Four spin-polarized electrons on Haldane's sphere at 2l = 9 with gate-screened repulsion

N = 4 spin-polarized electrons share the 10 orbitals of one Landau level on a sphere, a finite shell with l = 9/2. That is the value 2l = 2 N + 1 of the anti-Pfaffian ν = 1/2 state. With n_m the number of pairs of angular momentum 2l − m (m odd), and Haldane's pseudopotentials V_m as coefficients,
H = 0.2847 n₁ + 0.1351 n₃ + 0.0941 n₅ + 0.0778 n₇ + 0.0722 n₉.
These are the rounded values for 1/r − 1/√(r² + 16) (in units of e²/εℓ) in the n = 0 Landau level, with r the chord in magnetic lengths ℓ and radius √(9/2). There is no neutralizing background. Bound the ground-state energy E.

Bounds are rounded outwards (lower ones down, upper ones up), and the certificate's constant down. Gaps come from the printed numbers, and the shares of the excess are rounded to sum to 100%.

The 5 numbers n_m ≥ 0 sum to 6. Spread evenly over the pair states they give 1.0539, the mean energy of all 210 states. The occupations 1000011100 of the L_z orbitals give E ≤ 0.8630. An unrestricted determinant (50 ms) gives E ≤ 0.8273. The best vector in 18 occupation states (9 ms) gives E ≤ 0.7178. Gaps to the best upper bound are given as shares of the 0.3361 gained below that mean.

Minimizing ⟨H⟩ over mean n_m, under conditions that every state obeys, bounds E from below. The rank-k density multipole has the square G_k = 4 + 2 Σ R_k(m) n_m ≥ 0, where the 6j symbol in R_k(m) = 10(−1)^m{9/2 9/2 9−m; 9/2 9/2 k} makes it a polynomial in x = (9 − m)(10 − m)/49.5 − 1: R₁ = x, R₂ = (99 x² + 2 x − 33)/64.
With G₁ alone, the minimum 0.7099 has n₃ = 39/11 and n₅ = 27/11, where R₁ ≈ −0.152, −0.596 and G₁ = 0. Dually, with rounded multipliers, every V_m ≥ 0.1490 + 0.0922 R₁, and Σ R_k n_m ≥ −2, so E ≥ 6·0.1490 − 2·0.0922 ≥ 0.7096.
Each row gives the bound, and the multipole that its minimum violates most, both from unrounded n_m.
conditions | E ≥ | gap | worst multipole | time
G_k, k ≤ 1 | 0.7099 | 2.4% | all ≥ 0 | <1 ms
Onsager's choice, subtracting the potential's own multipole expansion, gives −0.0543 (gap 230%).

A rounded certificate for the full linear program subtracts
0.046 G₁
from H, leaving the constant −0.18400 and pair energies ≥ 0.14892. So E ≥ 6·0.14892 − 0.18400 ≥ 0.7095. The best trial state's excess of 0.0083 over that sits, by unrounded values, in n₇ (52%), n₉ (35%), n₁ (8%) and n₃ (5%). The unrounded certificate, which isn't printed, proves the stronger 0.7099.

For cubic O, O†O + OO† has no three-body part, so it constrains the n_m too. Its positivity for O = a†a†a† (T1: 9 blocks up to 2×2, 20 ms) gives 0.7133 (gap 1.3%). Adding O = a†a†a (T2: 13 blocks up to 5×5, 40 ms) gives 0.7163 (gap 0.45%). In all, 0.7163 ≤ E ≤ 0.7178, with the lower bound from the run with T2, whose own certificate isn't printed.

The mean n_m at each optimum, and the structure factor from all the unrounded n_m (uncertified):
m | x | spread evenly | linear program | + T1, T2 | best trial
1 | 0.45 | 2.27 | 0 | 0.00 | 0.01
3 | −0.15 | 1.73 | 3.55 | 3.95 | 3.98
5 | −0.60 | 1.20 | 2.45 | 1.48 | 1.39
7 | −0.88 | 0.67 | 0 | 0.42 | 0.44
9 | −1.00 | 0.13 | 0 | 0.15 | 0.19
G_k/4 for k = 1, …, 9, linear program: 0, 0.16, 1.83, 1.18, 0.81, 0.72, 0.17, 0.31, 0.83.
+ T1, T2: 0.00, 0.27, 1.52, 1.53, 0.76, 0.42, 0.27, 0.54, 0.70.
Best trial: 0.00, 0.28, 1.48, 1.57, 0.74, 0.41, 0.26, 0.58, 0.68.

Adding ⟨H⟩ ≤ 0.7179 (just above the upper bound) and extremizing each quantity proves that every ground state has ⟨n₁⟩ ≤ 0.03, 3.82 ≤ ⟨n₃⟩ ≤ 4.05, 5.78 ≤ ⟨G₄⟩ ≤ 6.52 and G₁ ≤ 0.0240. As L(L + 1) = 24.75 G₁, its angular momentum is L = 0, out of a possible 12.